The spectral gap from a supersymmetric partner

(a) On the line let W = 2 tanh³x + 4 tanh x and H₋ = −d²/dx² + W² − W′. Bound the gap Δ above its ground state.
(b) As in (a), with W = 2 tanh³x + 6 tanh x.

Bounds are rounded outwards (lower ones down, upper ones up). Percentages come from the rounded numbers as printed.

(a) With Q = d/dx + W, H₋ = Q†Q annihilates the normalizable exp(−∫W). QQ† has the same spectrum without that zero, so Δ is the lowest level of H = QQ† = −d²/dx² + V, with V = W² + W′. Put t = tanh x ∈ (−1, 1), so that t′ = 1 − t² and V = 4t⁶ + 10t⁴ + 18t² + 4, which tends to 36 on the left and 36 on the right.

The Bakry–Émery bound Δ ≥ inf 2W′ says nothing, as 2W′ = −12t⁴ + 4t² + 8 gets down to 0.

For real w(x), integrating ‖ψ′ + wψ‖² by parts gives H = A†A + U, with A = d/dx + w and U = V + w′ − w². As A†A ≥ 0, Δ ≥ inf U, and a number lies under U if the difference can be written with no negative term.

With w = at, U = 4t⁶ + 10t⁴ + (−a² − a + 18)t² + a + 4, and inf U is largest near a = 4.04. For w = 4t,
  w′ = 4 − 4t² and w² = 16t²
  U = 4t⁶ + 10t⁴ − 2t² + 8
  U − 79/10 = 4t⁶ + 10t⁴ − 2t² + 1/10 = 10(t² − 1/10)² + 4t⁶ ≥ 0
so Δ ≥ 79/10 = 7.9.

No orthogonality is needed for an upper bound on the partner. Take ψ = φ = (sech x)^(9/2), so that ψ′/φ = −9t/2. Averaging over the normalized φ², (n + 9)⟨tⁿ⁺¹⟩ = n⟨tⁿ⁻¹⟩, so ⟨t²⟩ = 1/10, ⟨t⁴⟩ = 1/40 and ⟨t⁶⟩ = 1/112. Then
  kinetic = ⟨81t²/4⟩ = 81/40
  potential = ⟨4t⁶ + 10t⁴ + 18t² + 4⟩ = 1/28 + 1/4 + 9/5 + 4 = 213/35
and Δ ≤ 81/40 + 213/35 = 2271/280 < 8.111.

So 7.900 ≤ Δ ≤ 8.111, a gap of 2.6% of Δ itself. Numerically (uncertified) Δ ≈ 8.1057. On the same scale the lower bound misses it by 2.5%, and the upper by 0.065%.

(b) Put t = tanh x ∈ (−1, 1), so that t′ = 1 − t² and V = 4t⁶ + 18t⁴ + 36t² + 6, which tends to 64 on the left and 64 on the right.

The Bakry–Émery bound Δ ≥ inf 2W′ says nothing, as 2W′ = 12 − 12t⁴ gets down to 0.

With w = at, U = 4t⁶ + 18t⁴ + (−a² − a + 36)t² + a + 6, and inf U is largest near a = 5.76. For w = 17t/3,
  w′ = 17/3 − 17t²/3 and w² = 289t²/9
  U = 4t⁶ + 18t⁴ − 16t²/9 + 35/3
  U − 58/5 = 4t⁶ + 18t⁴ − 16t²/9 + 1/15 = (320/27)(t² − 3/40)² + 4t⁶ + 166t⁴/27 ≥ 0
so Δ ≥ 58/5 = 11.6.

Take ψ = φ = sech⁶x, so that ψ′/φ = −6t. Averaging over the normalized φ², (n + 12)⟨tⁿ⁺¹⟩ = n⟨tⁿ⁻¹⟩, so ⟨t²⟩ = 1/13, ⟨t⁴⟩ = 1/65 and ⟨t⁶⟩ = 1/221. Then
  kinetic = ⟨36t²⟩ = 36/13
  potential = ⟨4t⁶ + 18t⁴ + 36t² + 6⟩ = 4/221 + 18/65 + 36/13 + 6 = 10016/1105
and Δ ≤ 36/13 + 10016/1105 = 13076/1105 < 11.8335.

So 11.6000 ≤ Δ ≤ 11.8335, a gap of 2.0% of Δ itself. Numerically (uncertified) Δ ≈ 11.83022. On the same scale the lower bound misses it by 1.9%, and the upper by 0.028%.